Second-order bounds on the C6–C14 π bond order in pyracylene

Pyracylene, C₁₄H₈, has the SMILES C1=Cc2ccc3C=Cc4ccc1c2c34, whose order numbers its heavy atoms. It is held planar, with these (y, z) in Å and their images under y → −y and z → −z: C1 (0.68, 2.85), C3 (−1.18, 1.44), C4 (−2.37, 0.73), C13 (0, 0.68). Hydrogens lie on the outer bisectors, with C–H = 1.09 Å. Ĥ is the Coulomb Hamiltonian of 8 of its 14 valence π electrons (84 electrons in all are frozen) in 9 orbitals: π₄² π₅² π₆² π₇² of Hartree–Fock (RHF) in 6-31G, and the lowest 5 of the 7 virtual π combinations closest to the STO-3G space. Its rounded integrals define a finite-basis problem, not the continuum one. Energies are in Eh, with totals counted from E(RHF) = −534.571 Eh. The Fock levels are π₄ −0.367, π₅ −0.316 (21% each on C13 and C14), π₆ −0.312, π₇ −0.275, π₈ 0.090, π₉ 0.217 (19% each on C13 and C14), π₁₀ 0.234, π₁₁ 0.312 and π₁₂ 0.359. Percentages are uncertified weights of orbitals on atoms and, below, of vectors in excitations i → a of the RHF determinant (only the largest are listed).

ψ is the lowest of 1368 ¹Ag states (in D₂h), and A is the C6–C14 π bond order, ½(u†v + v†u) summed over spin, for their atomic p_x orbitals u and v, averaged over its D₂h images. Operators are projected on these states. Atomic orbitals are the valence STO-3G functions, projected on all valence π orbitals, inactive ones included, and Löwdin-orthogonalized. Enclose ⟨A⟩ in ψ with a width quadratic in the error of the trial states φ: configuration interaction with at most a given number of unpaired electrons, the seniority. A sharp floor under the second level may be used. Bounds are rounded outwards. Widths are taken from the printed bounds; other table entries, intermediate steps and diagnostics use unrounded values.

As exceptions, shares of the width and ratios quoted in the text come from the printed numbers. The bound s on the sine of φ's angle to ψ is rounded up.

The one-electron matrix of A has the rounded eigenvalues −0.1767, −0.0235, 0 (×5), 0.0546, 0.1012, and the frozen electrons add 0.3692. Filling the unrounded ones from either end with 4 pairs gives A₋ = −0.032 ≤ A ≤ A₊ = 0.681. The second ¹Ag level (67% π₇² → π₈²), rounded down, is β = 0.213. A verified Cholesky factorization of Ĥ − β plus a rank-one term proves that only ψ lies below it (this step needs the whole matrix, and is not timed below). Let E and a be the means in φ, r = (Ĥ − E)φ, σ = ‖r‖ and f = (A − a)φ. By Temple and Eckart, the sine of φ's angle to ψ is at most s = σ/√(σ² + (β − E)²).

For x ⊥ φ, subtracting [Ĥ, |x⟩⟨φ| − |φ⟩⟨x|] from A leaves ⟨A⟩ unchanged since ψ is an eigenstate (the hypervirial theorem). In φ, the mean becomes a′ = a − 2⟨r, x⟩ and the spread ρ = ‖f − Kx‖, where K is Ĥ − E projected off φ. Splitting ψ along and across φ then puts ⟨A⟩ between a′ ∓ 2sρ + s²(A∓ − a′ ∓ 2σ‖x‖), and solving Kx ≈ f removes the term linear in s.

Seniority 4 has E = −0.0619 and σ = 0.03126, so s = 0.03126/√(0.03126² + 0.2749²) < 0.114. It has a = 0.4786, ‖f‖ = 0.1680 and ⟨r, f⟩ = 8.23×10⁻⁵. On f, K has mean 0.41104 and root mean square 0.43243, so the best multiple is x = (0.41104/0.43243²) f = 2.20 f, with ρ = 0.1680×√(1 − (0.41104/0.43243)²) ≈ 0.0522. With x minimizing ρ among m vectors f, Kf, …:
m | ms | ρ | ‖x‖ | a′ | 2sρ | lower | upper
0 | – | 0.168 | 0 | 0.4786 | 0.0380 | 0.434 | 0.520
1 | 7 | 0.0522 | 0.369 | 0.4783 | 0.0118 | 0.459 | 0.493
2 | 13 | 0.0252 | 0.423 | 0.4780 | 0.00569 | 0.465 | 0.487
4 | 21 | 0.00879 | 0.447 | 0.4783 | 0.00199 | 0.469 | 0.484
8 | 32 | 0.000597 | 0.453 | 0.4782 | 0.000135 | 0.471 | 0.482
16 | 49 | 5.22×10⁻⁶ | 0.453 | 0.4782 | 1.18×10⁻⁶ | 0.4713 | 0.4812

At m = 8 the bounds are 0.4782 − 0.000135 − 0.0128×(0.5102 + 0.028) and 0.4782 + 0.000135 + 0.0128×(0.2028 + 0.028). The two terms in ρ are then 2.5% of the width, against 88% at m = 0. The last x is 45% π₅ → π₁₁, 40% π₇ → π₉ and 5.2% π₄ → π₁₁, and its largest contributions to a′ − a are −0.00031 (π₄ π₅ π₇ → π₈ π₁₀ π₁₁), −0.00010 (π₄ π₅ π₇ → π₁₀ π₁₁ π₁₂) and −8.6×10⁻⁵ (π₅ π₆ π₇ → π₉ π₁₀ π₁₁).

Diagonalization gives 0.4782, from which these errors are counted. Each row uses the first m within 15% of its best width (before clipping to A's range), and the last column divides its width by 0.00548, the distance from RHF's 0.48363 to the uncertified true 0.47815 (A₋ or A₊ marks a bound no better than that):
φ | dimension | σ | s | error of a | of the last a′ | width at m = 0 | m used | lower | upper | relative width
RHF | 1 | 0.214 | 0.710 | 0.0055 | 0.0049 | 0.69 | 2 | 0.07 | A₊ | 110
seniority 0 | 126 | 0.177 | 0.603 | 0.0048 | 0.0038 | 0.58 | 4 | 0.22 | 0.63 | 75
seniority 2 | 336 | 0.171 | 0.583 | 0.0065 | 0.0036 | 0.56 | 4 | 0.24 | 0.62 | 69
seniority 4 | 1056 | 0.0313 | 0.114 | 0.00048 | 5.7×10⁻⁵ | 0.086 | 8 | 0.471 | 0.482 | 2.0
seniority 6 | 1326 | 0.0160 | 0.0582 | −6.2×10⁻⁵ | 4.9×10⁻⁶ | 0.043 | 8 | 0.4763 | 0.4790 | 0.49

From seniority 0 to seniority 6, s falls 10-fold, the plain width 13-fold and the corrected one 150-fold. The RHF value, 0.48363, is first excluded by seniority 4, and seniority 6 proves that correlation in this space lowers ⟨A⟩ by 0.0046 to 0.0074. Of the uncertified shift, −0.00548, changes of occupation (chiefly π₄ −0.039, π₅ −0.040, π₆ −0.049, π₇ −0.054 and π₈ +0.066) supply −0.00517. The other −0.00031 is off-diagonal, A_pq times the density matrix, with its largest terms from π₅–π₁₁ (2×0.0927×0.0113 ≈ 0.0021), π₇–π₉ (2×0.0587×(−0.0134) ≈ −0.0016) and π₄–π₁₁ (2×0.0365×(−0.0119) ≈ −0.00087).